Temple and Schur bounds for Ni₄Cr₂ as an octahedron

Sites 1, 2, 3, 5 are Ni²⁺ (s = 1); sites 4, 6 are Cr³⁺ (s = 3/2). H = Σ J Sᵢ·Sⱼ over 12 bonds (model values, cm⁻¹):
J = 14 on 1–3
J = 12 on 1–2, 1–5, 2–3, 2–5
J = 4 on 4–6
J = −4 on 2–6, 3–4, 3–6, 4–5, 5–6
J = −3 on 1–4
Bound E(S), the lowest energy of total spin S, and find the ground state's spin.

Bounds are rounded outwards (lower ones down, upper ones up), and the squared elements w and the terms of Schur's sum are rounded up. Errors and differences come from the printed numbers.

With S(…) summing spins, H is H₀ = 12 S₁·S(3,5) + 12 S(1,3,5)·S₂ + 4 S₄·S₆ − 4 S(1,2,3,5)·S(4,6) plus V = 2 S₁·S₃ + S₁·S₄ + 4 S₁·S₆ + 4 S₂·S₄. If S(3,5), S(1,3,5), S(1,2,3,5) and S(4,6) have spins a, b, c and d, H₀ has Kambe's levels ε = −6 a(a+1) + 8 c(c+1) + 4 d(d+1) − 2 S(S+1) − 39. Piece by piece,
  2 S₁·S(3,6) ≥ −2×1×(5/2 + 1) = −7
  S₁·S(4,6) ≥ −1×(3 + 1) = −4
  S₁·S₆ ≥ −1×(3/2 + 1) = −2.5
  4 S₂·S₄ ≥ −4×1×(3/2 + 1) = −10
Pairs in several pieces get their full J: 2 + 2×1 = 4 on 1–6. So V ≥ −7 − 4 − 2.5 − 10 = −23.5.

By Weyl, a sector's nth level is at least its nth ε − 23.5; ρ is this bound for n = 2. Its first Kambe state has ⟨H⟩ = η ≥ E, where each bond of V adds J × projection factors × the dot product of the groups it joins. V's squared elements w to other states follow from 6j symbols, and only nonzero ones are listed. Temple gives E ≥ η − Σw/(ρ − η) if η < ρ. The Schur complement gives E ≥ L if L < ρ and Σ w/(ε − 23.5 − L) ≤ η − L.

S = 0, 18 multiplets: (a, b, c, d) = (2, 1, 0, 0) at ε = −75, (1, 1, 0, 0) at −51, (2, 1, 1, 1) at −51, (2, 2, 1, 1) at −51, …
  η = −75 + 2×(1/2)×(−3) + 0 + 0 + 0 = −78, and ρ = −74.5.
  To (1, 1, 0, 0) at −51: w = 2²×5/12 < 1.667
  To (2, 1, 1, 1) at −51: w = (1 − 4 + 2×4)²×5/8 = 15.625
  To (2, 2, 1, 1) at −51: w = (1 − 4)²×15/8 = 16.875
  Temple: E ≥ −78 − 34.167/3.5 ≥ −87.77.
  Schur: L = −82.36 works, as 1.667/7.86 + 15.625/7.86 + 16.875/7.86 ≤ 0.213 + 1.988 + 2.147 = 4.348 ≤ 4.36.

S = 1, 46 multiplets: (a, b, c, d) = (2, 1, 0, 1) at ε = −71, (2, 1, 1, 0) at −63, (2, 2, 1, 0) at −63, (2, 1, 1, 1) at −55, …
  η = −71 + 2×(1/2)×(−3) + 0 + 0 + 0 = −74, and ρ = −86.5.
  To (2, 1, 1, 0) at −63: w = (1 − 4 + 2×4)²×5/24 < 5.209
  To (2, 2, 1, 0) at −63: w = (1 − 4)²×5/8 = 5.625
  To (2, 1, 1, 1) at −55: w = (1 + 4 + 2×4)²×1/12 < 14.09
  To (2, 2, 1, 1) at −55: w = (1 + 4)²×1/4 = 6.25
  To (1, 1, 0, 1) at −47: w = 2²×5/12 < 1.667
  To (2, 1, 1, 2) at −39: w = (1 − 4 + 2×4)²×1/3 < 8.334
  To (2, 2, 1, 2) at −39: w = (1 − 4)²×1 = 9
  Temple fails, as η ≥ ρ.
  Schur: L = −87.54 works, as 5.209/1.04 + 5.625/1.04 + 14.09/9.04 + 6.25/9.04 + 1.667/17.04 + 8.334/25.04 + 9/25.04 ≤ 5.009 + 5.409 + 1.559 + 0.692 + 0.098 + 0.333 + 0.36 = 13.46 ≤ 13.54.

S = 2, 56 multiplets: (a, b, c, d) = (2, 1, 0, 2) at ε = −63, (2, 1, 1, 1) at −63, (2, 2, 1, 1) at −63, (2, 1, 1, 2) at −47, …
  η = −63 + 2×(1/2)×(−3) + 0 + 0 + 0 = −66. The lowest ε is degenerate, so Weyl's E ≥ −86.5 stands.

S = 3, 48 multiplets: (a, b, c, d) = (2, 1, 1, 2) at ε = −59, (2, 2, 1, 2) at −59, (2, 1, 0, 3) at −51, (2, 1, 2, 1) at −43, …
  η = −59 + 2×(1/2)×(−3) + 1×(−1/4)×(1/2)×2 + 4×(−1/4)×(1/2)×2 + 4×(1/2)×(1/2)×2 = −61.25. The lowest ε is degenerate, so Weyl's E ≥ −82.5 stands.

Diagonalization certifies −79.24826 ≤ E(0) ≤ −79.24825. Errors from that upper end, relative to η − E ≈ −78 + 79.24825 = 1.24825, with Schur and Ritz keeping the lowest Kambe states exactly:
  Weyl: ≥ −98.5 (1542%)
  Temple: ≥ −87.77 (683%)
  1 state: ≥ −82.36 (249%), ≤ −78 (100%)
  4 states: ≥ −79.269 (1.7%), ≤ −79.208 (3.2%)
  5 states: ≥ −79.269 (1.7%), ≤ −79.208 (3.2%)
  9 states: ≥ −79.260 (0.94%), ≤ −79.220 (2.3%)
  17 states: ≥ −79.24826 (<0.01%), ≤ −79.24825 (<0.01%)
Second-order perturbation theory, −78 − 1.667/24 − 15.625/24 − 16.875/24 ≈ −79.42, is too low by 14% of η − E.

For other spins Weyl gives E(4) ≥ −74.5 from (2, 1, 1, 3), E(5) ≥ −62.5 from (2, 1, 2, 3), E(6) ≥ −38.5 from (2, 2, 3, 3), and no less for the rest. That leaves S = 0, 1, 2 and 3 open. With every sector diagonalized, E(0) ≤ −79.24825 and any other spin has E ≥ −77.457, so 0 is lowest, by at least 1.79125 cm⁻¹.